Weighted clusters for the spin-1/2 XXZ model on a bond-depleted simple cubic lattice, J = (0.5, 1, 0.8), Δ = 0.5

Spins 1/2 sit on an infinite simple cubic lattice with 4/9 of its bonds removed. Its 3D cell has three sites (A1, A2, B), and A1(1,0,0) is A1 shifted by (1,0,0) cells. Each cell's five bonds form three symmetry classes:
class 1, J₁ = 0.5: A1–A1(1,0,0), A2–A2(0,1,0) (making chains)
class 2, J₂ = 1: A1–B(0,0,1), A2–B (making three-site paths)
class 3, J₃ = 0.8: A1–A2 (making dimers)
H = Σ J (SˣᵢSˣⱼ + SʸᵢSʸⱼ + Δ SᶻᵢSᶻⱼ) counts each bond once, with Δ = 0.5 and ħ = 1. Bound the ground-state energy per site, e.

Bounds are rounded outwards (lower ones down, upper ones up). Unless stated otherwise, gaps and percentages come from the printed numbers.

Let t₁, t₂, t₃ be the means of ⟨SˣSˣ + SʸSʸ⟩ over each class and z₁, z₂, z₃ those of ⟨SᶻSᶻ⟩ over each class. Then e = (1/3)t₁ + (2/3)t₂ + (4/15)t₃ + (1/6)z₁ + (1/3)z₂ + (2/15)z₃. One bond splits by its total Sᶻ, with levels −0.3125, 0.1875, 0.0625 in class 1; −0.625, 0.375, 0.125 in class 2; −0.5, 0.3, 0.1 in class 3. Term by term, e ≥ −(2/3) × 0.3125 − (2/3) × 0.625 − (1/3) × 0.5 > −0.7917.

Any state bounds e from above. These repeat a unit along the given cell vectors, perhaps with commuting or disjoint gates on top, so that interval arithmetic can evaluate them on the infinite lattice.
optimized unit | repeated by | e ≤
six unentangled spins | (1,1,0) (1,0,−1) (1,−1,0) | −0.3166
six spins with 10 commuting gates exp(−iθSᶻSᶻ), one a bond, in local axes | (1,1,0) (1,0,−1) (1,−1,0) | −0.3944
two 12-site clusters | (2,2,0) (2,−2,0) (1,0,1) | −0.3893
one 12-site cluster joined by three 4-site gates | (2,0,0) (1,0,−1) (0,2,0) | −0.3982

For Anderson's cluster bound, spread one cell's total couplings, 1 for t₁, 2 for t₂, 0.8 for t₃, 0.5 for z₁, 1 for z₂ and 0.4 for z₃, over the matching terms in a cluster, to make an operator W. Averaged over its symmetry copies, ⟨W⟩ = 3e in the ground state, so e ≥ λ/3 for its lowest eigenvalue λ. The weights can be tuned, and other terms added with weights that cancel over equivalent places, since neither changes that average. These are six of 50 clusters tried with tuned weights, each the best trade-off of bound and simplicity in its size range, except V, picked as a weaker contrast:
I, A1 with its four neighbours and one further site: A1, A2, B(0,0,1), A2(0,0,1), A1(1,0,0), A1(−1,0,0)
II, a class-2 bond with its four neighbours and two further sites: A1, B(0,0,1), A2, A2(0,0,1), A1(0,0,1), B, A1(1,0,0), A1(−1,0,0)
III, a class-3 bond with its six neighbours and two further sites: A1, A2, B, B(0,0,1), A1(0,0,−1), A2(0,0,1), A1(1,0,0), A1(−1,0,0), A2(0,1,0), A2(0,−1,0)
IV, B with its two neighbours and nine further sites: B, A1(0,0,−1), A2, A1, A1(1,0,−1), A1(−1,0,−1), A2(0,0,−1), A2(0,1,0), A2(0,−1,0), B(0,0,−1), B(1,0,0), B(−1,0,0)
V, a class-3 bond with its six neighbours and four further sites: A1, A2, B, B(0,0,1), A1(0,0,−1), A2(0,0,1), A1(0,0,1), A2(0,0,−1), A1(1,0,0), A1(−1,0,0), A2(0,1,0), A2(0,−1,0)
VI, B with its two neighbours and eleven further sites: B, A1(0,0,−1), A2, A1, A1(1,0,−1), A1(−1,0,−1), A2(0,0,−1), A2(0,1,0), A2(0,−1,0), B(0,0,−1), B(0,1,0), B(0,−1,0), B(1,0,0), B(−1,0,0)

The table has certified lower bounds on e, with the number of free weights in brackets. The gap is from a row's best bound to the best trial state's energy, relative to that energy's magnitude, 0.3982.
cluster | sites | bonds by class | equal weights | tuned weights | added pair terms | added four-site terms | gap | seconds
I | 6 | 2+2+1 | −0.4763 | −0.4519 (2) | none free | none free | 13% | 0.2
II | 8 | 2+3+2 | −0.4885 | −0.4406 (6) | −0.4384 (12) | −0.4383 (36) | 10% | 0.8
III | 10 | 4+4+1 | −0.4616 | −0.4324 (2) | none free | none free | 8.6% | 1
IV | 12 | 4+5+2 | −0.4892 | −0.4277 (10) | −0.4241 (30) | not run | 6.5% | 5
V | 12 | 4+4+3 | −0.4517 | −0.4296 (4) | −0.4291 (10) | not run | 7.8% | 3
VI | 14 | 4+7+2 | −0.4967 | −0.4261 (12) | −0.4230 (50) | not run | 6.2% | 54
On VI, tuned weights close 72% of the gap from −0.4967 and added pair terms 3.1%.

Number the sites of IV from 1 to 12. Each row's terms share its weight evenly.
for | terms | equal weight | mean in a ground state of that W | tuned weight
t₁ | 2–5, 2–6 | 0.5 | −0.121 | 0.75
t₁ | 3–8, 3–9 | 0.5 | −0.285 | 0.25
t₂ | 1–2 | 0.4 | −0.379 | 0.93
t₂ | 1–3 | 0.4 | −0.220 | 1.05
t₂ | 5–11, 6–12 | 0.8 | −0.481 | 0
t₂ | 7–10 | 0.4 | −0.447 | 0.02
t₃ | 2–7 | 0.4 | −0.205 | 0.64
t₃ | 3–4 | 0.4 | −0.359 | 0.16
z₁ | 2–5, 2–6 | 0.25 | −0.032 | 0.19
z₁ | 3–8, 3–9 | 0.25 | −0.049 | 0.31
z₂ | 1–2 | 0.2 | −0.156 | 0.62
z₂ | 1–3 | 0.2 | −0.061 | −0.08
z₂ | 5–11, 6–12 | 0.4 | −0.234 | 0.24
z₂ | 7–10 | 0.2 | −0.208 | 0.22
z₃ | 2–7 | 0.2 | −0.067 | 0.11
z₃ | 3–4 | 0.2 | −0.116 | 0.29
Equal weights let t₂ be −0.481 on 5–11 but −0.220 on the equivalent 1–3. Tuning gives these two terms the weights 0 and 1.1, and both means become −0.327 in a mixture of the tuned W's lowest states. For total Sᶻ = 0, 1, 2, 3, 4, W's lowest levels are −1.2830, −1.2825, −1.2703, −1.2170, −1.0812, and no other sector goes below the least of them. With these rounded weights, interval Cholesky factorization proves W ≥ −1.2830, so e ≥ −0.4277.

That optimum still tells apart operators that the lattice makes equivalent. Added terms equalize the sets (a), (b) and (c) in turn, each the best of up to four tried, using four of the 20 further free weights.
set | added terms | mean just before its turn | weight
(a) | SˣSˣ + SʸSʸ on 1–5, 1–6 | 0.191 | 0.09
(a) | SˣSˣ + SʸSʸ on 1–8, 1–9 | 0.190 | 0.11
(a) | SˣSˣ + SʸSʸ on 2–11, 2–12 | 0.169 | −0.2
(b) | SˣSˣ + SʸSʸ on 5–6 | 0.232 | −0.06
(b) | SˣSˣ + SʸSʸ on 8–9 | 0.287 | 0.06
(c) | SˣSˣ + SʸSʸ on 4–8, 4–9 | 0.255 | 0.15
(c) | SˣSˣ + SʸSʸ on 5–7, 6–7 | 0.220 | −0.15
The 16 earlier weights are now 0.44, 0.56, 1.14, 0.88, −0.06, 0.04, 0.54, 0.26, 0.49, 0.01, 0.15, 0.27, 0.33, 0.25, 0.21, 0.19. With this rounding, W ≥ −1.2774, so e ≥ −0.4258, a gain of 0.0019. With unrounded weights, the three steps bring 33%, 24% and 43% of the gain. The table's −0.4241 comes from a separate certificate, with all 30 free weights tuned to seven decimals.

The best lower bound is the table's entry for VI with added pair terms, whose certificate isn't printed. So −0.4230 ≤ e ≤ −0.3982, which is 0.0816 to 0.1064 below the unentangled state's −0.3166. Quantum Monte Carlo on 1200 sites at temperature 1/40 gives an uncertified −0.4036 ± 0.0001, 78% of the way from the lower bound to the upper.
uncertified mean | optimum of cluster VI | best trial state | difference × coefficient in e
t₁ | −0.2306 | −0.1974 | 0.0111
t₂ | −0.3271 | −0.3234 | 0.0025
t₃ | −0.2732 | −0.2594 | 0.0037
z₁ | −0.0410 | −0.0207 | 0.0034
z₂ | −0.1157 | −0.1073 | 0.0028
z₃ | −0.0735 | −0.0636 | 0.0013
The last column adds up to 0.0248, which is cluster VI's gap.

Retuning cluster IV, without added terms, at other values of Δ gives these bounds, beside some of its uncertified means:
Δ | e ≥ | z₁ | z₂ | z₃
−0.1 | −0.3698 | −0.04 | −0.08 | −0.06
0.1 | −0.3874 | −0.04 | −0.09 | −0.07
0.3 | −0.4066 | −0.04 | −0.10 | −0.07
0.7 | −0.4512 | −0.05 | −0.12 | −0.09
0.9 | −0.4780 | −0.07 | −0.14 | −0.11
1.3 | −0.5505 | −0.14 | −0.18 | −0.16
Used as a trial state at another Δ, the original ground state has energy e + ((1/3)z₁ + (2/3)z₂ + (4/15)z₃)(Δ − 0.5), which can't be below that row's bound. Since e ≤ −0.3982, Δ = 1.3 gives (1/3)z₁ + (2/3)z₂ + (4/15)z₃ ≥ (−0.5505 + 0.3982)/0.8 ≥ −0.191 and Δ = −0.1 gives (1/3)z₁ + (2/3)z₂ + (4/15)z₃ ≤ (−0.3698 + 0.3982)/(−0.6) ≤ −0.047.